Diffusion coefficient of an exclusion process with neighbour-dependent hopping

Each site of an infinite chain is empty (0) or holds a particle (1). Strings of adjacent sites change at these rates:
0100 ⇌ 0010: 10 both ways
0101 ⇌ 0011: 1 both ways
1100 ⇌ 1010: 4 both ways
1101 ⇌ 1011: 2 both ways
In equilibrium the sites are independent, and 0, 1 have probabilities 1/2, 1/2. Particles are conserved, so there is no gap: if nothing else is conserved, hydrodynamics predicts that a wave of small wave number k relaxes at the rate Dk². Bound the Green–Kubo coefficient D.

Bounds are rounded outwards (lower ones down, upper ones up). Percentages come from the printed bounds, and the one after “at least” is rounded down.

The density is 1/2, and the particle number's variance per site is χ = 1/4. By the Varadhan–Spohn formula, Dχ is the infimum of ΣPc(d + δG)². The sum is over the forward moves, of probability P, rate c and particle displacement d, and δG is the change in any weighted count G of local patterns. G = 0 gives Dχ ≤ (1/16)(10) + (1/16) + (1/16)(4) + (1/16)(2) = 17/16, so D ≤ 17/4.

Upper bounds. Let N count a pattern, with * for any site. Scaling one count optimally removes b²/A, where b = ΣPc·d·δG and A = ΣPc·δG². For G = N(11), the flux Pc splits by (d, δG) as (1, −1): 1/4, (1, 0): 3/4, (1, 1): 1/16. The best distinct gains from a pattern of up to 4 sites that contains no 0, alone or less its mirror image:
G | b | A | D ≤
N(11) | −3/16 | 5/16 | 3.800
N(1*1) | 3/16 | 27/32 | 4.084
N(111) | −3/32 | 7/32 | 4.090
N(1*11) | 7/64 | 23/64 | 4.117
N(11*1) | −7/64 | 5/16 | 4.097
N(1*11) − N(11*1) | 7/32 | 85/128 | 3.962
Together, N(11) and N(1*11) − N(11*1) have A = [[40,12], [12,85]]/128 and b = (−3/16, 7/32). The weights −A⁻¹b = (27/37, −16/37) remove b·A⁻¹b, and give D ≤ 3.325.

Lower bounds. Take other reversible rates a, of either sign, on the same moves, such that forward minus backward rates in a window equal h(window less its last site) − h(window less its first). Then ΣPa·δG = 0 for every G, and Cauchy–Schwarz gives Dχ ≥ (ΣPad)²/Σ(Pa²/c).
With each rule padded to 4 sites, take a = 5 for 0100→0010, 3 for 0101→0011, 3 for 1100→1010, 1 for 1101→1011. Then h = 5[*1*] − 2[*11] + 2[1*1] − 2[11*], where brackets test a pattern. So Dχ ≥ (3/4)²/(57/64), and D ≥ 48/19.
With each rule padded to 6 sites, take a = 16 for 001000→000100, 13 for 001001→000101, 13 for 101000→100100, 10 for 101001→100101, 6 for 001010→000110, 8 for 001011→000111, 3 for 101010→100110, 5 for 101011→100111, 6 for 011000→010100, 3 for 011001→010101, 8 for 111000→110100, 5 for 111001→110101, 1 for 011010→010110, 3 for 011011→010111, 3 for 111010→110110, 5 for 111011→110111. Then h = 16[**1**] − 3[**1*1] − 10[**11*] + 5[**111] + 3[*1**1] + 7[*1*1*] − 5[*1*11] − 10[*11**] + 5[*111*] + 3[1**1*] − 3[1*1**] − 5[11*1*] + 5[111**]. So Dχ ≥ (27/16)²/(2589/640), and D ≥ 2.815.

Optimizing over all patterns, or all such rates, within a window:
sites | independent choices of a | D ≥ | D ≤ | seconds
2 | – | – | 3.800 | <0.01
3 | – | – | 3.800 | <0.01
4 | 2 | 2.526 | 3.314 | <0.01
5 | – | – | 3.235 | 0.01
6 | 4 | 2.819 | 3.183 | 0.03
7 | – | – | 3.167 | 0.2
8 | 10 | 3.039 | 3.158 | 0.6
10 | 32 | 3.094 | – | 1

So 3.094 ≤ D ≤ 3.158, a width of 2.0% of the upper bound. The uncorrelated estimate G = 0 is too high by at least 34%. With the same rates at other densities (a on 8 sites, G on 7):
density | bound from G = 0 | D ≥ | D ≤
1/10 | 8.570 | 8.281 | 8.310
1/4 | 6.688 | 5.820 | 5.940
3/4 | 2.688 | 2.039 | 2.065
9/10 | 2.170 | 1.949 | 1.952